Certified correlations of the spin-(3/2, ½, ½, 3/2) Heisenberg orthogonal-dimer chain

Each cell n ∈ ℤ has spins aₙ, bₙ, cₙ and dₙ of lengths 3/2, ½, ½ and 3/2 (ħ = 1), and

H = Σₙ [aₙ·bₙ + aₙ·cₙ + bₙ·dₙ + cₙ·dₙ + 0.5 (bₙ·cₙ + dₙ·aₙ₊₁)].

Bound the mean of O = aₙ·aₙ₊₁, averaged over n, in every ground state, and then other correlations.

Bounds, including those on probabilities, are rounded outwards (lower ones down, upper ones up). Widths and probabilities come from the printed bounds.

The spectrum of O runs from −3.75 to 2.25. A matrix-product state of bond dimension χ = 48 has energy at most U = −5.1868 per cell. A ground state of H is a trial state for H + tΣₙO, so if that operator's energy is at least L(t), then t⟨O⟩ ≥ L(t) − U.

For t = 1, that operator is the sum of the translates of

K = a₁·b₁ + a₁·c₁ + b₁·d₁ + c₁·d₁ + 0.5 b₁·c₁ + 0.5 d₁·a₂ + a₁·a₂.

The lowest sectors of K begin at −8.426 for total spin ½, −7.233 for 3/2 and −5.198 for 5/2. So ⟨O⟩ ≥ (−8.426 + 5.1868)/1 ≥ −3.240.

For t = −0.25, take

K = a₁·b₁ + a₁·c₁ + b₁·d₁ + c₁·d₁ + 0.5 b₁·c₁ + 0.5 d₁·a₂ − 0.25 a₁·a₂.

The lowest sectors of K begin at −4.872 for total spin ½, −4.922 for 3/2 and −4.496 for 5/2. So ⟨O⟩ ≤ (−4.922 + 5.1868)/(−0.25) ≤ −1.059.

Averaged over translations, any state's density matrix on the consecutive sites a₁, b₁, c₁, d₁, a₂, b₂, c₂, d₂ (written a₁…d₂) has equal marginals on its first and last four spins. Minimizing the energy over all such matrices, at round values of t picked with hindsight from the optimization below, gives:

t | L(t) | ⟨O⟩
−0.5 | −4.870 | ≤ −0.633
−0.2 | −4.9368 | ≤ −1.250
−0.1 | −5.1060 | ≤ −0.808
0.2 | −5.7964 | ≥ −3.048
0.5 | −6.622 | ≥ −2.871
1 | −8.134 | ≥ −2.948

With t optimized for each side, and shown rounded, the interval closes as follows. Each row rests on separate certificates, which are not printed. Widths are fractions of the operator's spectral range.

best cluster tried of each length, by L(0) | L(0) | best t (lower, upper) | ⟨O⟩ | width | time
a₁…a₂ | −5.462 | 1.191, −0.22367 | −3.234 to −1.160 | 35% | 0.4 s
d₁…a₃ | −5.313 | 0.4814, −0.2205 | −2.870 to −1.217 | 28% | 0.5 s
c₁…a₃ | −5.313 | 0.4811, −0.214 | −2.870 to −1.248 | 27% | 0.5 s
a₁…d₂ | −5.313 | 0.4813, −0.234 | −2.870 to −1.266 | 27% | 2 s

Without any U, a₁…d₂ allows −3.75 to 2.25; with U = −3.99999 (χ = 1), −3.590 to 1.599; with U = −4.804 (χ = 2), −3.289 to 0.018; with U = −5.12 (χ = 4), −2.988 to −0.994; with U = −5.17 (χ = 8), −2.904 to −1.196.

The same method bounds other means. The last two columns, from the density matrix that gives L(0) and from the trial state, are uncertified.

operator | spectral range | proved on a₁…d₂ | width | at L(0) | trial state
aₙ·bₙ | 2 | −1.176 to −0.696 | 24% | −0.983 | −0.966
bₙ·cₙ | 1 | 0.208 to 0.25 | 4.2% | 0.250 | 0.250
dₙ·aₙ₊₁ | 6 | −3.255 to −2.623 | 11% | −3.007 | −2.897
(dₙ·aₙ₊₁)² | 13.5 | 8.143 to 11.023 | 21% | 9.776 | 9.244
cₙ·aₙ₊₁ | 2 | 0.445 to 0.75 | 15% | 0.677 | 0.612
aₙ·dₙ | 6 | 1.489 to 2.25 | 13% | 2.081 | 1.906
cₙ·bₙ₊₁ | 1 | −0.337 to −0.034 | 30% | −0.194 | −0.150
aₙ·aₙ₊₁ | 6 | −2.870 to −1.266 | 27% | −2.211 | −1.714
aₙ·bₙ₊₁ | 2 | 0.274 to 0.75 | 24% | 0.677 | 0.421

These averages over n have consequences. The spins aₙ and bₙ add up to 1 with mean probability 72.3 to 96.3%. The term 0.5 bₙ·cₙ has a positive mean energy, at least 0.104. The spins dₙ and aₙ₊₁ are entangled for at least some n, as −2.623 < −2.25, the limit for separable states.